Testing a 2-RDM bound against second-order perturbation theory: one Si=C bond and one Si–H σ bond of the molecule C=[SiH]C(=S)CC

The molecule C₄H₈SSi (SMILES C=[SiH]C(=S)CC, with its heavy atoms numbered from the left). Bond lengths in Å: C1–Si 1.76; Si–H9 1.45. We keep 6 electrons in 6 delocalized RHF/6-31G orbitals, named by their main parts, and freeze the other 56. Filled in the mean field: 1 = σ(C1–Si) + σ(Si–H9), 2 = σ(C1–Si) − σ(Si–H9), 3 = π(C1–Si). Empty: 4 = π*(C1–Si), 5 = σ*(Si–H9) − σ*(C1–Si), 6 = σ*(Si–H9) + σ*(C1–Si).

H = Σ h_pq E_pq + ½ Σ (pq|rs)(E_pq E_rs − δ_qr E_ps), where E_pq = a_p†a_q + b_p†b_q, and a and b annihilate up and down electrons. Our bounds are for this finite model, defined by these rounded integrals, with h_pq = h_qp, (pq|rs) = (qp|rs) = (rs|pq) and all others zero. Repulsion integrals under 10 were replaced by their mean field. All energies are in millihartree.
h11 = −2570, h22 = −2210, h33 = −1935, h44 = −1780, h55 = −1768, h66 = −1481, h12 = −131, h15 = −20, h16 = −55, h25 = 130, h26 = −27, h34 = −65, h56 = 109
(11|11) = 499, (11|22) = 367, (11|33) = 377, (11|44) = 374, (11|55) = 413, (11|66) = 385, (22|22) = 476, (22|33) = 277, (22|44) = 300, (22|55) = 410, (22|66) = 393, (33|33) = 360, (33|44) = 357, (33|55) = 320, (33|66) = 311, (44|44) = 372, (44|55) = 336, (44|66) = 328, (55|55) = 423, (55|66) = 379, (66|66) = 397
(12|12) = 106, (13|13) = 47, (14|14) = 24, (15|15) = 74, (16|16) = 44, (23|23) = 13, (24|24) = 16, (25|25) = 84, (26|26) = 69, (34|34) = 110, (35|35) = 20, (36|36) = 11, (45|45) = 32, (46|46) = 15, (56|56) = 96
(11|12) = 81, (11|15) = −15, (11|16) = 25, (11|25) = −58, (11|26) = 11, (11|34) = 35, (11|56) = −65, (22|12) = −66, (22|16) = −11, (22|25) = 55, (22|26) = 34, (22|34) = −30, (22|56) = 72, (33|12) = 64, (33|15) = −15, (33|16) = 25, (33|25) = −52, (33|34) = 56, (33|56) = −58, (44|12) = 46, (44|15) = −10, (44|16) = 29, (44|25) = −49, (44|34) = 43, (44|56) = −47, (55|26) = 35, (55|56) = 14, (66|15) = −14
(12|15) = −33, (12|16) = 28, (12|25) = −64, (12|34) = 59, (12|56) = −92, (13|23) = 12, (13|24) = 18, (13|45) = −34, (13|46) = 13, (14|23) = 11, (14|35) = −21, (15|16) = −29, (15|26) = −45, (15|34) = −60, (15|56) = 20, (16|25) = −39, (16|34) = 39, (16|56) = −35, (23|46) = 12, (24|45) = −17, (25|26) = 35, (25|34) = −30, (25|56) = 75, (26|34) = 35, (26|56) = 17, (34|56) = −53, (35|45) = −12

To see why a bound on the energy E of the lowest singlet is loose, we weaken the correlation. Let F = Σ ε_p n_p, where ε is the diagonal of the Fock matrix, and replace H by F + λ(H − F). Does the bound get the energy right to second order in λ, and which conditions make it do so? The variational 2-RDM (two-electron reduced density matrix) lower bound, or bootstrap, is a semidefinite program. Its unknowns are the one- and two-body moments (expectation values), and it minimizes ⟨H⟩ under conditions that the true state meets. The moments that it finds, the minimizer, need not be those of any state. They can be taken real, and averaged over spin rotations and the changes of orbitals' signs that leave H unchanged. We start with the sum rules ⟨N⟩ = 6, ⟨E_pq N⟩ = 6⟨E_pq⟩ and ⟨S²⟩ = 0, and with ⟨O†O⟩ ≥ 0 for every O that removes two electrons (the P condition), adds two (Q) or moves one (G). At each step we try further conditions, shortlist them by their results, and from that list keep the cheapest that gains at least two thirds as much as the best, as λ → 0 when we aim at weak coupling and otherwise at λ = 1.

For orbital 1, say, α1 = a1†a1, β1 = b1†b1, α1′ = 1 − α1, n1 = E11, m1 = 2 − n1, S1 is its spin, and z1, s1 and d1 project on zero, single and double occupation. A configuration lists the number of electrons in each orbital. The upper bound comes from a trial state, here the lowest singlet eigenvector, at −8405.615. Its main configurations, with their weights rounded down, are 222000 93.1%, 220200 3.9%, 121110 0.71%, 202020 0.45%, 112011 0.29%, 211101 0.20%. Numbers are computed in floating point unless they are called proved. Proved bounds are rounded outwards. Unproved energies and gains can be off by 1 in their last digit, as we round them so that they add up. Working uses the printed numbers, an expectation value given without working uses the unrounded moments, and a 0 may be a small number rounded.

The ε_p = h_pp + Σ_i [2(pp|ii) − (pi|pi)], summed over filled i, are −736, −565, −327, 132, 340 and 573. The mean-field determinant has ⟨H⟩ = −8343.
Second-order perturbation theory lowers the energy by λ² times the sum over excitations of a squared matrix element divided by the rise in F. That is 110²/918 ≈ 13.18 for 33→44, 4(21² − (−21)·(−60) + 60²)/1535 ≈ 7.25 for 13→45, 84²/1810 ≈ 3.90 for 22→55, 4·39²/1768 ≈ 3.44 for 13→46, 4(45² − (−45)·(−39) + 39²)/2214 ≈ 3.24 for 12→56, 4·35²/1597 ≈ 3.07 for 23→46, 4·30²/1364 ≈ 2.64 for 23→45, 74²/2152 ≈ 2.54 for 11→55 and 5.64 for the rest, which add up to 44.90.

At λ = 1, ½ and ¼, the lowest singlet's energy less the determinant's, divided by λ², is −62.615, −51.950 and −48.123. The gaps that P, Q and G leave, divided by λ², are 5.183, 2.954 and 2.375. Their limit as λ → 0 comes from another semidefinite program, for the first- and second-order changes in the moments, and is 2.017. It isn't zero, so P, Q and G get even the second-order energy wrong.

Step 1. We aim at weak coupling, and look at λ = ¼, with the lowest eigenvector there as the trial state. We show a few of the moments, rounded, in units of 10⁻⁵. We mostly pick ones that differ a lot from the trial state's, or that a test below depends on.
moment | meaning | trial state | minimizer
d4 | π*(C1–Si) doubly occupied | 113 | 127
z3 | π(C1–Si) empty | 112 | 114
m2m3 | holes in orbital 2 times holes in π(C1–Si) | 26 | 79
m2n4 | holes in orbital 2 times electrons in π*(C1–Si) | 29 | 84
m3n4 | holes in π(C1–Si) times electrons in π*(C1–Si) | 513 | 548
S4·S5 | spin correlation of π*(C1–Si) and orbital 5 | −12 | −15
E42E63 | electrons from orbital 2 to π*(C1–Si) and from π(C1–Si) to orbital 6 | 1069 | 1795
Against the trial state, the minimizer changes the terms of H that move no electrons by +0.152. Among the others, it saves most on moving two electrons from orbital 2 and π(C1–Si) to π*(C1–Si) and orbital 6 (−0.103), then two electrons from orbital 1 and π(C1–Si) to π*(C1–Si) and orbital 5 (−0.078), then a pair from orbital 1 to orbital 6 (−0.040).
With K = n4 + n5 + n6 electrons excited, ⟨K(K − 1)⟩/⟨K⟩ would be 1 for double excitations alone. It is 1.00 in the trial state and 1.47 in the minimizer, whose excitations come in larger bunches.

To leading order, a double excitation's probability is the square of its amplitude, the moment that moves two electrons from given filled to given empty spin orbitals. So the sum of those squares, divided by half the number of excited electrons, should be at most 1 to that order. It is 0.998 in the trial state and 1.084 in the minimizer, which gets more amplitude than it pays for in excited electrons.

To find the numbered tests, we scan thousands of simple inequalities at the minimizer, and pick a few that it breaks, favouring short ones with a large estimated gain.

(1) X = α3′ + β3′ − α4 takes integer values, so X(X − 1) ≥ 0.
⟨½X(X − 1)⟩ = ⟨α4 + α3′β3′ − α3′α4 − β3′α4⟩ = 155 + 114 − 152 − 122 = −5, which is impossible. The trial state gives 3.9.

(2) W = 2 S3·S4 + S4·S5 vanishes unless π*(C1–Si) has an unpaired electron. If only orbital 3 has one too, W ≥ −3/2, and if only 5 has, W ≥ −¾. If both have, W is ¾ in the quartet and −¾ ± ½√3 in the doublets. So, rounding down, W ≥ −(13/8) s4.
⟨(13/8) s4 + 2 S3·S4 + S4·S5⟩ = (13/8)(56) + 2(−44) + (−15) = −12, which is impossible. The trial state gives 6.3.

Erdahl's T1 condition is ⟨O†O + OO†⟩ ≥ 0 for any sum O of products of three annihilators. The three-body terms cancel. T2 is like T1, but for products of a creator followed by two annihilators. T2′ extends T2 by letting each of its two squares add its own single annihilators, on any of the same orbitals, to O. Braces limit O to some orbitals. Three sets in braces give the orbitals for each of O's three factors. Doublet or quartet limits O to that spin. We can ask that a few orbitals have a positive reduced density matrix, with only the electron numbers and spins that the other orbitals can complete. Its higher moments are new unknowns, shared with any other condition on those orbitals.
A condition's cost is its number of Lagrange multipliers: one for an equation or inequality, and r(r + 1)/2 for each spin block with r rows, which makes 2034 for P, Q and G.
Several candidates are chosen in advance, with each factor on all the filled or all the empty orbitals. They include two blocks of T2′ that we already expect, together, to get the second order right. To search for good orbitals for another condition, we estimate the gains of many choices at the λ that we look at, solve with up to three of the most promising, and list the best at that λ. Other candidates may just take the orbitals of a numbered test. In all we solve with 19 conditions, and list 13.
condition | cost | gap/λ² at 1 | at ½ | at ¼ | as λ → 0
density matrix of {3,4} | 15 | 5.140 | 2.915 | 2.349 | 2.007
(2) for every choice of orbitals | 120 | 5.141 | 2.924 | 2.347 | 1.990
density matrices of {1,2,3}, {2,3,4}, {2,5,6} and {3,4,6} | 420 | 4.500 | 2.255 | 1.701 | 1.376
T1 on {1,2,3}{1,2,3}{4,5,6} | 423 | 3.290 | 1.422 | 0.995 | 0.788
T2 on {1,2,3}†{4,5,6}{4,5,6} | 423 | 5.183 | 2.954 | 2.375 | 2.017
T2′ on {1,2,3} | 606 | 5.004 | 2.735 | 2.164 | 1.821
T2′ on {1,2,3}†{4,5,6}{4,5,6} | 825 | 3.532 | 1.254 | 0.668 | 0.311
T2′ on {4,5,6}†{1,2,3}{1,2,3} | 825 | 3.647 | 1.406 | 0.816 | 0.468
T1 on {1,2,4,5,6} | 875 | 3.620 | 1.782 | 1.389 | 1.233
T2′ on {1,3,4,5}†{4}{1,2,3,5} | 1039 | 4.508 | 2.387 | 1.888 | 1.592
T2′ on {1,2,3}†{4,5,6}{4,5,6} plus T2′ on {4,5,6}†{1,2,3}{1,2,3} | 1650 | 3.149 | 0.957 | 0.390 | 0.000
T2 on {4,5,6}†{1,2,3}{4,5,6} | 1863 | 3.737 | 1.749 | 1.251 | 0.990
doublet T1 | 2485 | 1.164 | 0.413 | 0.272 | 0.234
The cheapest that gets the second order right, to these digits, is T2′ on {1,2,3}†{4,5,6}{4,5,6} plus T2′ on {4,5,6}†{1,2,3}{1,2,3}. We keep T2′ on {1,2,3}†{4,5,6}{4,5,6}.

Step 2. We aim at weak coupling, and look at λ = ¼, with the lowest eigenvector there as the trial state.
moment | meaning | trial state | minimizer
m2m3 | holes in orbital 2 times holes in π(C1–Si) | 26 | 103
m2n4 | holes in orbital 2 times electrons in π*(C1–Si) | 29 | 116
m3n4 | holes in π(C1–Si) times electrons in π*(C1–Si) | 513 | 543
E42E63 | electrons from orbital 2 to π*(C1–Si) and from π(C1–Si) to orbital 6 | 1069 | 1208
E53E14 | electrons from π(C1–Si) to orbital 5 and from π*(C1–Si) to orbital 1 | 4 | 17
⟨K(K − 1)⟩/⟨K⟩ is 1.59, against 1.00 in the trial state.

The ratio of squared amplitudes to excited pairs is now 0.998.

(3) This tests the amplitude for moving two electrons from π(C1–Si) and π*(C1–Si) to orbitals 1 and 5 with the T1 operators u = a3b3a4, v = a1a3b5 and w = a2b2a4, writing (u,v) for ⟨u†v + vu†⟩.
(u,u) = ⟨α3β3α4 + α3′β3′α4′⟩ = ⟨α4 + α3′β3′ − α3′α4 − β3′α4⟩ = 155 + 116 − 150 − 121 = 0
(v,v) = ⟨α1α3β5 + α1′α3′β5′⟩ = ⟨β5 + α1′α3′ − α1′β5 − α3′β5⟩ = 56 + 14 − 21 − 28 = 21
(w,w) = ⟨α2β2α4 + α2′β2′α4′⟩ = ⟨α4 + α2′β2′ − α2′α4 − β2′α4⟩ = 155 + 32 − 30 − 28 = 129
(u,v) = ⟨a1†b5†b3a4⟩ = 10
(u,w) = ⟨a3†b3†b2a2⟩ = 19
(v,w) = 0
For O = 7u − 3v − w, (O,O) = 49(0) + 9(21) + 129 − 42(10) − 14(19) + 6(0) = −368, which is impossible. The trial state gives 251. Mixing in 368/619 ≈ 59% of the trial state would repair it, so alone it can close at most that much of the gap.

We solve with 15 conditions, and list 8.
condition | cost | gap/λ² at 1 | at ½ | at ¼ | as λ → 0
(3) alone | 1 | 3.521 | 1.231 | 0.658 | 0.311
T1 on {1,2,3}{1,2,3}{4,5,6} | 423 | 2.746 | 0.892 | 0.463 | 0.251
T2′ on {1,2,5} | 606 | 3.478 | 1.231 | 0.653 | 0.310
T2′ on {4,5,6}†{1,2,3}{1,2,3} | 825 | 3.149 | 0.957 | 0.390 | 0.000
T2 on {1,2,4,5}†{1,4}{3,4,5} | 1200 | 3.314 | 1.153 | 0.625 | 0.310
T2′ on {1,3,4,5}†{3,4}{1,4,5} | 1588 | 3.164 | 1.119 | 0.614 | 0.309
T2 on {1,2,3}†{1,2,3}{4,5,6} | 1863 | 2.769 | 0.953 | 0.526 | 0.290
T2 on {4,5,6}†{1,2,3}{4,5,6} | 1863 | 2.801 | 0.899 | 0.450 | 0.206
The cheapest that gets the second order right, to these digits, is T2′ on {4,5,6}†{1,2,3}{1,2,3}. We keep T2′ on {4,5,6}†{1,2,3}{1,2,3}.

Step 3. We aim at full strength, and look at λ = 1. The unit is now 10⁻⁴.
moment | meaning | trial state | minimizer
m1n4 | holes in orbital 1 times electrons in π*(C1–Si) | 119 | 221
m2n4 | holes in orbital 2 times electrons in π*(C1–Si) | 68 | 339
m3n4 | holes in π(C1–Si) times electrons in π*(C1–Si) | 1763 | 1938
n4n5 | electrons in π*(C1–Si) times electrons in orbital 5 | 120 | 390
E43² | a pair from π(C1–Si) to π*(C1–Si) | −3918 | −4041
Against the trial state, the minimizer changes the terms of H that move no electrons by +4.37. Among the others, it saves most on moving a pair from π(C1–Si) to π*(C1–Si) (−1.36), then two electrons from orbital 2 and π(C1–Si) to π*(C1–Si) and orbital 6 (−1.12), then a pair from orbital 2 to orbital 5 (−0.88).
⟨K(K − 1)⟩/⟨K⟩ is 1.67, against 1.07 in the trial state.

(4) X = α1′ + α3′ − α4 takes integer values, so X(X − 1) ≥ 0.
⟨½X(X − 1)⟩ = ⟨α4 + α1′α3′ − α1′α4 − α3′α4⟩ = 516 + 18 − 46 − 504 = −16, which is impossible. The trial state gives 1.4.

We solve with 10 conditions, and list 7.
condition | cost | gap/λ² at 1 | at ½ | at ¼ | as λ → 0
(4) for every choice of orbitals | 20 | 3.011 | 0.918 | 0.374 | 0.000
T1 on {1,2,3}{4,5,6}{4,5,6} | 423 | 2.599 | 0.712 | 0.270 | 0.000
density matrix of {1,2,5,6} | 860 | 2.257 | 0.622 | 0.240 | 0.000
T2 on {4,5,6}†{1,2,3}{4,5,6} | 1863 | 2.630 | 0.729 | 0.281 | 0.000
T2 on {1,2,3}†{1,2,3}{4,5,6} | 1863 | 2.526 | 0.706 | 0.274 | 0.000
T2 on {1,2,5,6} | 2380 | 2.728 | 0.791 | 0.314 | 0.000
all of T1 | 2695 | 0.974 | 0.256 | 0.088 | 0.000
We keep all of T1.

Step 4. We aim at full strength, and look at λ = 1.
moment | meaning | trial state | minimizer
m2m3 | holes in orbital 2 times holes in π(C1–Si) | 64 | 115
m2n4 | holes in orbital 2 times electrons in π*(C1–Si) | 68 | 118
n4n5 | electrons in π*(C1–Si) times electrons in orbital 5 | 120 | 172
E51E43 | electrons from orbital 1 to orbital 5 and from π(C1–Si) to π*(C1–Si) | 1289 | 1325
E62E43 | electrons from orbital 2 to orbital 6 and from π(C1–Si) to π*(C1–Si) | −870 | −936
Against the trial state, the minimizer changes the terms of H that move no electrons by +1.63. Among the others, it saves most on moving two electrons from orbital 1 and π(C1–Si) to π*(C1–Si) and orbital 5 (−0.47), then two electrons from orbital 2 and π(C1–Si) to π*(C1–Si) and orbital 6 (−0.47), then a pair from orbital 1 to orbital 5 (−0.45).

We solve with 7 conditions, and list 4.
condition | cost | gap/λ² at 1 | at ½ | at ¼ | as λ → 0
T1 on {1,2,3}{4,5,6}{4,5,6} | 423 | 0.974 | 0.256 | 0.088 | 0.000
density matrix of {1,2,5,6} | 860 | 0.796 | 0.181 | 0.055 | 0.000
T2 on {4,5,6}†{1,2,3}{4,5,6} | 1863 | 0.974 | 0.256 | 0.088 | 0.000
T2 on {1,2,5,6} | 2380 | 0.967 | 0.247 | 0.084 | 0.000
We keep the density matrix of {1,2,5,6}.

At λ = 1 the gap is now 0.796, and the error in the second-order energy has gone from 2.017 to 0.000. Leaving out each addition in turn would lose 0.033, 0.002, 1.461 and 0.178 at λ = 1. For comparison, P, Q and G would leave 1.155 with all of T1 at a cost of 2695, or 0.120 with all of T2′ at a cost of 30201.

For the conditions that we kept, the Lagrange multipliers write H as a constant plus terms with nonnegative expectation values (a sum-of-squares certificate, too long to print). Rounding them and the trial state, checking in exact arithmetic and rounding the result outwards proves −8406.412 ≤ E ≤ −8405.614.
Evaluating the certificate in the trial state shows where the remaining gap is, rounded so as to add up: 0.018 in P, 0.019 in Q, 0.418 in G, 0.051 in T2′ on {1,2,3}†{4,5,6}{4,5,6}, 0.015 in T2′ on {4,5,6}†{1,2,3}{1,2,3}, 0.230 in all of T1 and 0.045 in the density matrix of {1,2,5,6}.